OH⁸⁺ at a bond length of 2.5, 5fδ state: a lower bound for an excited state, by cutting at its nodes

An electron moves around two fixed nuclei on the z axis: A, of charge 8, at z = −1.25, and B, of charge 1, at z = 1.25. Its distances are a from A and b from B. In atomic units, without the constant Coulomb energy between A and B,
  H = −∇²/2 + V, with V = −8/a − 1/b.
Use the prolate spheroidal coordinates λ = 2(a + b)/5 and μ = 2(a − b)/5, and let p = λ² − μ², so that λ ≥ 1, −1 ≤ μ ≤ 1 and V = 28μ/(5p) − 36λ/(5p). The eigenfunctions with angular momentum 2 about the axis can be taken to be (x + iy)² times a function of λ times a function of μ. E is the energy of the one with one node in λ and one node in μ, named here by its united-atom limit. Numerically, E ≈ −1.54891 (computed). The task is to prove E ≥ −1.55 without a basis set.

With the factor (x + iy)² taken out, 3.125p(H + 1.55) acts as the sum of
  L = −(λ² − 1)∂²/∂λ² − 6λ∂/∂λ + 4.84375λ² − 22.5λ and
  M = −(1 − μ²)∂²/∂μ² + 6μ∂/∂μ + 17.5μ − 4.84375μ².
Let F be L's eigenvalue with one node, and G be M's with one node. If −1.55 is replaced by a higher energy, F + G falls, because p > 0, and it vanishes at E. So the claim is that F + G ≥ 0. Numerically F ≈ −3.4856 and G ≈ 3.5055, so the two lower bounds can afford to lose 0.0199 between them.

To bound an eigenvalue with n nodes, cut the range at any n points. Vanishing there is n conditions, so by the min–max principle the eigenvalue is at least the lowest of the pieces' own lowest eigenvalues, for functions that vanish at the cuts. Nothing is lost if the cuts are at the true nodes. By Barta's inequality, a piece's lowest eigenvalue is at least the infimum of w = Lφ/φ, or Mφ/φ, for any smooth φ that is positive inside it. Take φ to be exp(−S) times a factor that vanishes at the cuts, with separate coefficients in S on each piece. Each round works on one variable, and first tries moving its cuts, if any are free to move. If there are none, or that wins back too little of the loss, it adds a term instead. The terms to try are drawn at random from a short list, with some constants sized from the computed mean of λ on its outermost piece. They are judged by the total over the pieces, since moving the cuts can share out a gain. Optimized values are only computed. The losses come from the printed numbers, as does the final percentage, which is rounded up.

A hydrogen-like 5f orbital with this energy has its radial node at r ≈ 2.27. At that distance from the axis in the midplane, λ = √(1 + 0.64r²), so first cut at λ = 2.1.
On 1 ≤ λ ≤ 2.1, with φ = (2.1 − λ) exp(−αλ),
  w = −α²(λ² − 1) + (6α − 22.5)λ + 4.84375λ² − 2α(λ² − 1)/(2.1 − λ) + 6λ/(2.1 − λ).
The best choice is α ≈ 1.70, for which inf w ≈ −3.25.
On λ ≥ 2.1, with φ = (λ − 2.1) exp(−αλ),
  w = −α²(λ² − 1) + (6α − 22.5)λ + 4.84375λ² + 2α(λ² − 1)/(λ − 2.1) − 6λ/(λ − 2.1).
The best choice is α ≈ 1.92, for which inf w ≈ −4.80.

First cut μ at the node of the united atom's spherical harmonic, μ = 0.
On −1 ≤ μ ≤ 0, with φ = −μ exp(−αμ),
  w = 2α(1 − μ²)/μ + 6 − α²(1 − μ²) + (17.5 − 6α)μ − 4.84375μ².
The best choice is α ≈ 0.000, for which inf w ≈ −16.3.
On 0 ≤ μ ≤ 1, with φ = μ exp(−αμ),
  w = 2α(1 − μ²)/μ + 6 − α²(1 − μ²) + (17.5 − 6α)μ − 4.84375μ².
The best choice is α ≈ 0.734, for which inf w ≈ 13.1.

Round 1. The bounds lose 1.3 on F and 20 on G, so work on G. The lowest piece is −1 ≤ μ ≤ 0. A piece's level rises as it shrinks, so adjust the cut numerically, towards equal bounds. Rounded, the new cut is at μ = −0.5268, and inf w on the pieces is 3.461 and 3.461.

Round 2. The bounds lose 1.3 on F and 0.045 on G, so work on F. The lowest piece is λ ≥ 2.1. A piece's level rises as it shrinks, so adjust the cut numerically, towards equal bounds. Rounded, the new cut is at λ = 2.16, and inf w on the pieces is −4.05 and −3.99.

Round 3. The bounds lose 0.56 on F and 0.045 on G, so work on F. An attempt to move the cut gains little. The piece whose bound is furthest below its own computed level is λ ≥ 2.16, where the best S is about 1.9λ, for which w is 2.48, −3.43, −3.12, 13.44 and 107.44 at λ = 2.3, 2.8, 4, 6.8 and 12.5. Try another term in S:
  term | inf w on each piece
  ln(5 + λ) | −3.762, −3.639
  ln(1 + λ) | −3.722, −3.314
  1/(1 + λ) | −3.721, −3.257
  1/(5 + λ) | −3.749, −3.355
  λ² | −3.786, −3.987
On the unbounded piece, λ² or λ³ would send w to −∞, so neither is ever used there, and the last entry in such a row is just the old bound.
Keep 1/(1 + λ), which has the highest total, so that S = αλ + β/(1 + λ).

Round 4. The bounds lose 0.24 on F and 0.045 on G, so work on F. The lowest piece is 1 ≤ λ ≤ 2.16. A piece's level rises as it shrinks, so adjust the cut numerically, towards equal bounds. Rounded, the new cut is at λ = 2.146, and inf w on the pieces is −3.544 and −3.531.

Round 5. The bounds lose 0.058 on F and 0.045 on G, so work on F. An attempt to move the cut gains little. The piece whose bound is furthest below its own computed level is λ ≥ 2.146, where the best S is about 2.05345λ + 2.65/(1 + λ), for which w is −3.317, −3.440, −3.446, 1.038 and 36.367 at λ = 2.2, 2.8, 4, 6.8 and 12.4. Try another term in S:
  term | inf w on each piece
  ln(5 + λ) | −3.524, −3.460
  1/(5 + λ) | −3.523, −3.438
  ln(λ) | −3.526, −3.462
  ln(1 + λ) | −3.523, −3.438
  λ³ | −3.527, −3.531
Keep ln(1 + λ), whose unrounded total is as high as any, so that S = αλ + β/(1 + λ) + γ ln(1 + λ).

Round 6. The bounds lose 0.037 on F and 0.045 on G, so work on G. An attempt to move the cut gains little. The piece whose bound is furthest below its own computed level is −0.5268 ≤ μ ≤ 1, where the best S is about 2.18747μ, for which w is 3.505, 3.519, 3.517, 3.499 and 3.472 at μ = −0.5, −0.1, 0.2, 0.6 and 0.9. Try another term in S:
  term | inf w on each piece
  1/(2 + μ) | 3.4793, 3.5058
  μ² | 3.4803, 3.5116
  μ⁴ | 3.4791, 3.5086
  μ⁶ | 3.4778, 3.5021
  ln(2 − μ) | 3.4805, 3.5151
Keep ln(2 − μ), which has the highest total, so that S = αμ + β ln(2 − μ).

Round 7. The bounds lose 0.037 on F and 0.025 on G, so work on F. The lowest piece is 1 ≤ λ ≤ 2.146. A piece's level rises as it shrinks, so adjust the cut numerically, towards equal bounds. Rounded, the new cut is at λ = 2.14314, and inf w on the pieces is −3.4860 and −3.4859.

Round 8. The bounds lose 0.0004 on F and 0.025 on G, so work on G. The lowest piece is −1 ≤ μ ≤ −0.5268. A piece's level rises as it shrinks, so adjust the cut numerically, towards equal bounds. Rounded, the new cut is at μ = −0.5273, and inf w on the pieces is 3.5051 and 3.5054.

The bounds are now about −3.4860 and 3.5051, whose sum is safely positive. So it is enough to prove F ≥ −3.496 and G ≥ 3.496. On each piece, try subsets of the terms, and keep the fewest that leave room for rounding. Round their coefficients one at a time, optimizing the rest again. With these rounded coefficients, each piece's inequality is one for a polynomial on an interval, and is proved by Bernstein subdivision:
  1 ≤ λ ≤ 2.14314: φ = (2.14314 − λ) exp(−S) with S = 2.164λ + 0.9/(1 + λ) − 0.9 ln(1 + λ) gives w ≥ −3.496
  λ ≥ 2.14314: φ = (λ − 2.14314) exp(−S) with S = 2.1966λ + 0.69/(1 + λ) − 1.06 ln(1 + λ) gives w ≥ −3.496
  −1 ≤ μ ≤ −0.5273: φ = (−0.5273 − μ) exp(−S) with S = 2.199μ + 0.02 ln(2 − μ) gives w ≥ 3.496
  −0.5273 ≤ μ ≤ 1: φ = (0.5273 + μ) exp(−S) with S = 2.2μ + 0.02 ln(2 − μ) gives w ≥ 3.496
Hence F + G ≥ 0, and E ≥ −1.55, which is within 0.071% of the computed E.